The low levels of Li₂He₃H₂¹³⁺ as a piece of the simple cubic lattice

Nuclei 1–7, of charges 1, 2, 3, 2, 2, 3, 1, are fixed at (0,0,1), (0,1,0), (0,1,1), (0,2,0), (1,2,0), (1,2,1) and (2,2,1), in units of 0.6. An electron in ℝ³, at distances r₁, …, r₇ from them, has H = −½Δ − 1/r₁ − 2/r₂ − 3/r₃ − 2/r₄ − 2/r₅ − 3/r₆ − 1/r₇ in atomic units. Which levels lie below −10.125, and in what order?

Bounds are rounded outwards (lower ones down, upper ones up). Gaps come from the printed bounds.

The point group Cs makes the sites within {1,7}, {2,5} and {3,6} equivalent. Its 2 symmetry sectors are named here by a function that belongs to each, about the centroid, (s) being the invariant one. The second level of (s) is called 2(s). One s orbital on each of the 7 sites spans 4×(s) and 3×(x+y), and the 21 p orbitals span 11×(s) and 10×(x+y).

The table gives the distances Rᵢⱼ and, from their unrounded values, the potential of the other charges Zⱼ and ⟨H⟩ (rounded up) in each nucleus's own 1s orbital.
site | to 1 | to 2 | to 3 | to 4 | to 5 | to 6 | to 7 | Σ Zⱼ/Rᵢⱼ | 1s energy
1 | 0 | 0.849 | 0.6 | 1.34 | 1.47 | 1.34 | 1.70 | 13.0 | −9.49
2 | 0.849 | 0 | 0.6 | 0.6 | 0.849 | 1.04 | 1.47 | 15.4 | −15.3
3 | 0.6 | 0.6 | 0 | 0.849 | 1.04 | 0.849 | 1.34 | 13.6 | −17.5
4 | 1.34 | 0.6 | 0.849 | 0 | 0.6 | 0.849 | 1.34 | 15.2 | −15.2

By Birman–Schwinger, the levels below −(4.5)²/2 are as many as the eigenvalues above 4.5 of Σ ZᵢPᵢₙ/n, where Zᵢ is site i's charge and Pᵢₙ projects on its shell n of Sturmians (hydrogen orbitals with exponent 4.5) in the inner product of −½Δ + 10.125. Past shell N, replacing 1/n by 0 can only lower that count, and by 1/(N+1) only raise it. The larger count is finite once 14/(N+1) < 4.5, from N = 3 on. Interval arithmetic gives these numbers of levels in each sector, and of states in all:
N | (s) | (x+y) | states | time
2 | ≥1 | ≥0 | ≥1 | 10 ms
3 | 2–6 | 1–3 | 3–9 | 30 ms
4 | 3–5 | 1–2 | 4–7 | 40 ms
6 | 4 | 2 | 6 | 0.2 s
So exactly 6 states, not counting spin, lie below −10.125.

Moving the exponent from 4.5 until a count changes encloses each level E.
level | N=4 (0.3 s) | N=6 (0.8 s) | N=9 (9.3 s) | functions | last gap/(−E)
1(s) | [−20.3, −19.0] | [−20.03, −19.78] | [−19.969, −19.899] | 1020 | 0.4%
2(s) | [−15.5, −13.4] | [−15.05, −14.63] | [−14.96, −14.85] | 1020 | 0.7%
3(s) | [−13.0, −11.7] | [−12.7, −12.5] | [−12.660, −12.624] | 1020 | 0.3%
4(s) | [−10.9, −8.9] | [−10.57, −10.33] | [−10.536, −10.506] | 1020 | 0.3%
1(x+y) | [−17.2, −14.7] | [−16.74, −16.26] | [−16.63, −16.49] | 975 | 0.8%
2(x+y) | [−12.1, −8.4] | [−11.36, −10.64] | [−11.21, −11.04] | 975 | 2%
Of 8 pairs of levels in different sectors, these columns order 5, 8 and 8. N = 9 proves 1(s) < 1(x+y) < 2(s) < 3(s) < 2(x+y) < 4(s).

The first excitation, to 1(x+y), costs between 3.26 and 3.48.

With all lengths times 0.5, N = 9 gives 1(s) in [−32.841, −32.804], 1(x+y) in [−22.239, −22.181], 2(s) in [−19.795, −19.753], 3(s) in [−17.388, −17.372], 2(x+y) in [−11.530, −11.488] and 4(s) in [−13.705, −13.681]. So on the way 2(x+y) crosses 4(s).